A moment bootstrap for the Hubbard model on a chain with four-rings, 8-rings and six sites per cell at n = 1

Spin-½ electrons move on an infinite one-dimensional lattice with sites A, B, C, D, E and F in each cell. Each cell's bonds, with the far end's cell offset in brackets, are of four types:
  α: A–D, A–E, C–D, C–E
  β: B–F
  γ: D–F, E–B(1)
  δ: D–E(1)
Coordination numbers are 2 for A, B, C and F, and 4 for D and E.

  H = −Σ_bonds t T_ij + Σ_sites (U/2) q_i²,

with T_ij = Σ_σ (c†_iσ c_jσ + h.c.) and q_i = n_i − 1. Here t = 1 and U = 1. There is n = 1 electron per site, and e is the ground-state energy per site. Which families of operators raise the lower bound on e most?

Bounds on e are rounded outwards (lower ones down, upper ones up). Gaps and percentages come from the rounded bounds.

For any operators O_a, the matrix ⟨O_a† O_b⟩ is positive semidefinite. The expectation values (moments) of a ground state averaged over the symmetries of H, particle–hole included, obey this. So the least energy of all symmetric moments that do, and that have the given density, is a lower bound, which a sum of squares certifies. Sites are named by position, so B1 is site B of cell 1. The equations of motion
  [c↑(A0), H] = (n↓(A0) − ½) c↑(A0) − [c↑(D0) + c↑(E0)],
  [c↑(B1), H] = −[c↑(E0) + c↑(F1)] + (n↓(B1) − ½) c↑(B1),
  [c↑(D0), H] = −[c↑(A0) + c↑(C0) + c↑(F0) + c↑(E1)] + (n↓(D0) − ½) c↑(D0)
suggest which O to try.

Positive density matrices on single bonds, kept throughout, give e ≥ −2.42836. At that optimum the amplitudes g = ⟨c†_i↑ c_j↑⟩ around site D have Σg² = 4 × 0.4978² ≈ 0.991, above Pauli's limit ⟨n↑⟩(1 − ⟨n↑⟩) = 0.500 × 0.500 ≈ 0.250. Operators are taken from windows: those of radius 0 to 3, counted in bonds, around the site B0 hold 1, 3, 7 and 14 sites. Taking as O every c_i and c†_i in the largest window gives −1.26876. That optimum has Σg² = 2 × 0.221² + 0.280² + 0.209² ≈ 0.220. The site is empty, spin up, spin down or doubly occupied with probabilities 0.044, 0.456, 0.456 and 0.044, for which Cauchy–Schwarz allows 0.456(√0.044 + √0.044)² ≈ 0.080, so no state has these moments. Adding b_iσ = (2n_i,−σ − 1)c_iσ gives −1.14263. With windows of radius 0, 1, 2 and 3 this bound is −2.42836, −2.17498, −1.28551 and −1.14263.

Upper bounds come from trial states. Uncorrelated sites, filled at random so as to minimize just the on-site terms, have energy 0. A Hartree–Fock state in a doubled cell (local spins up to 0.32, hardly any net spin) gives e ≤ −1.05433. Matrix-product states of bond dimension 16, 40 and 100 give e ≤ −1.02159, −1.05724 and −1.06376. A gap is the distance from a lower bound to −1.06376, relative to the energy 1.06376 gained over the uncorrelated sites.

Each round now tries every remaining family and keeps the best. One-site operators fill the window of radius 3, and the others that of radius 2, which has 6 bonds. Here a pair i, j is a bond; a triple i, j, k is any three connected sites; l is two bonds from i; S is the spin. Adjoints and all spin components are included. The 3-site ρ is the density matrix of the sites A0 C0 D0, A0 D0 E0, A0 D0 F0, B0 D0 F0, A0 D0 E1 and D0 F0 E1. A ground state also has ⟨[H, O]⟩ = 0, which is tried for number-conserving O of low degree whose equation needs no new moments. Each entry is the rise of the rounded lower bound, in percent of the distance 0.07887 from −1.14263 to the upper bound, and 0 stands for anything under 0.05.
family | new moments at first | round 1 | round 2 | round 3 | round 4 | round 5 | round 6
{n_i, n_i², S_i, c†_i c_j} | 165 | 0 | 0 | 0.1 | 0.1 | 0.1 | 0
{c_i c_i, c_i c_j} | 51 | 0 | 0 | 0 | 0.1 | 0.1 | 0.1
q_i c_j | 94 | 2.9 | 0.5 | 0.5 | 1.3 | 2.0 | kept
S_i c_j | 104 | 13.9 | kept | kept | kept | kept | kept
c†_i c_j c_j | 90 | 1.8 | 0.6 | 0.7 | 1.6 | 1.7 | 1.7
S_i S_j | 25 | 0 | 0 | 0 | 0 | 0 | 0
{c†_i b_j, b†_i b_j} | 135 | 0 | 0 | 0 | 0 | 0 | 0
S_i b_j | 104 | 1.6 | 1.4 | 1.2 | 0.9 | 0.8 | 0.5
q_i b_j | 94 | 0.4 | 0.1 | 0 | 0.3 | 0.3 | 0.3
c†_i c_j c_k | 400 | 0.4 | 3.4 | 5.1 | 3.1 | kept | kept
c_i c_j c_k | 60 | 0 | 0 | 0 | 0 | 0 | 0
c†_i c_l | 69 | 0 | 0 | 0 | 0 | 0 | 0
3-site ρ | 204 | 13.9 | 12.8 | 11.4 | kept | kept | kept
⟨[H, O]⟩ = 0 | 0 | 8.4 | 14.5 | kept | kept | kept | kept
Once S_i c_j is in, the gain from c†_i c_j c_k grows from 0.4% to 3.4%. Most of what q_i c_j offered in round 1 is also supplied by S_i c_j.

In the ladder each row adds to those above it. The last columns are some uncertified means at one optimum. Sums and limits use their unrounded values.
added | moments | largest matrix | seconds for this solve alone | lower bound | gap | T_ij on α | T_ij on γ | S_i·S_j on α | S_i·S_j on γ | S_i·S_j on δ | Σg² | its Cauchy–Schwarz limit
bonds only | 27 | 4 | <0.1 | −2.42836 | 128% | 1.991 | 1.991 | −0.410 | −0.410 | −0.410 | 0.991 | 0.248
c_i | 40 | 14 | <0.1 | −1.26876 | 19% | 0.884 | 1.122 | −0.684 | −0.668 | −0.551 | 0.220 | 0.080
b_i | 84 | 28 | <0.1 | −1.14263 | 7.4% | 0.877 | 1.033 | −0.315 | −0.283 | −0.248 | 0.207 | 0.238
S_i c_j | 188 | 40 | <0.1 | −1.13166 | 6.4% | 0.871 | 1.048 | −0.127 | −0.161 | −0.097 | 0.209 | 0.243
⟨[H, O]⟩ = 0 | 188 | 40 | <0.1 | −1.12019 | 5.3% | 0.885 | 0.957 | −0.116 | −0.161 | −0.036 | 0.192 | 0.240
3-site ρ | 362 | 40 | 0.2 | −1.11117 | 4.5% | 0.877 | 0.957 | −0.086 | −0.152 | −0.057 | 0.193 | 0.241
c†_i c_j c_k | 811 | 88 | 0.8 | −1.10870 | 4.2% | 0.880 | 0.958 | −0.087 | −0.144 | −0.067 | 0.192 | 0.241
q_i c_j | 942 | 100 | 1 | −1.10709 | 4.1% | 0.884 | 0.970 | −0.082 | −0.138 | −0.060 | 0.192 | 0.243
c†_i c_j c_j | 1091 | 112 | 1 | −1.10572 | 3.9% | 0.885 | 0.972 | −0.083 | −0.136 | −0.069 | 0.192 | 0.243
all the others at once | 2103 | 136 | 7 | −1.10532 | 3.9% | 0.885 | 0.971 | −0.083 | −0.138 | −0.068 | 0.192 | 0.243
A spin with four neighbours has Σ_j S_i·S_j ≥ −1.5. In the row 'b_i', site D holds a spin with probability 0.608, which allows −0.912, yet the sum is −1.161. The later rows respect this to 0.01 at that site.

From the bound −1.10572 after round 6, leaving out c_i costs 0.14747; b_i costs 0.01557; ⟨[H, O]⟩ = 0 costs 0.01292; S_i c_j costs 0.00667; 3-site ρ costs 0.00551; c†_i c_j c_k costs 0.00289; q_i c_j costs 0.00162; c†_i c_j c_j costs 0.00137.

The gap 0.04156 of the best bound splits among the terms of H by the difference of their uncertified means:
term | coefficient per site | mean in the bound | in the best trial state | part of the gap
q_i² on A and C | 1/6 | 0.2522 | 0.2719 | 0.0033
q_i² on B and F | 1/6 | 0.3940 | 0.4005 | 0.0011
q_i² on D and E | 1/6 | 0.4189 | 0.4267 | 0.0013
T_ij on α bonds | −2/3 | 0.8851 | 0.8536 | 0.0210
T_ij on β bonds | −1/6 | 1.4621 | 1.3795 | 0.0138
T_ij on γ bonds | −1/3 | 0.9715 | 0.9585 | 0.0043
T_ij on δ bonds | −1/6 | 0.7517 | 0.7706 | −0.0032

Result: −1.10532 ≤ e ≤ −1.06376, a gap of 3.9%.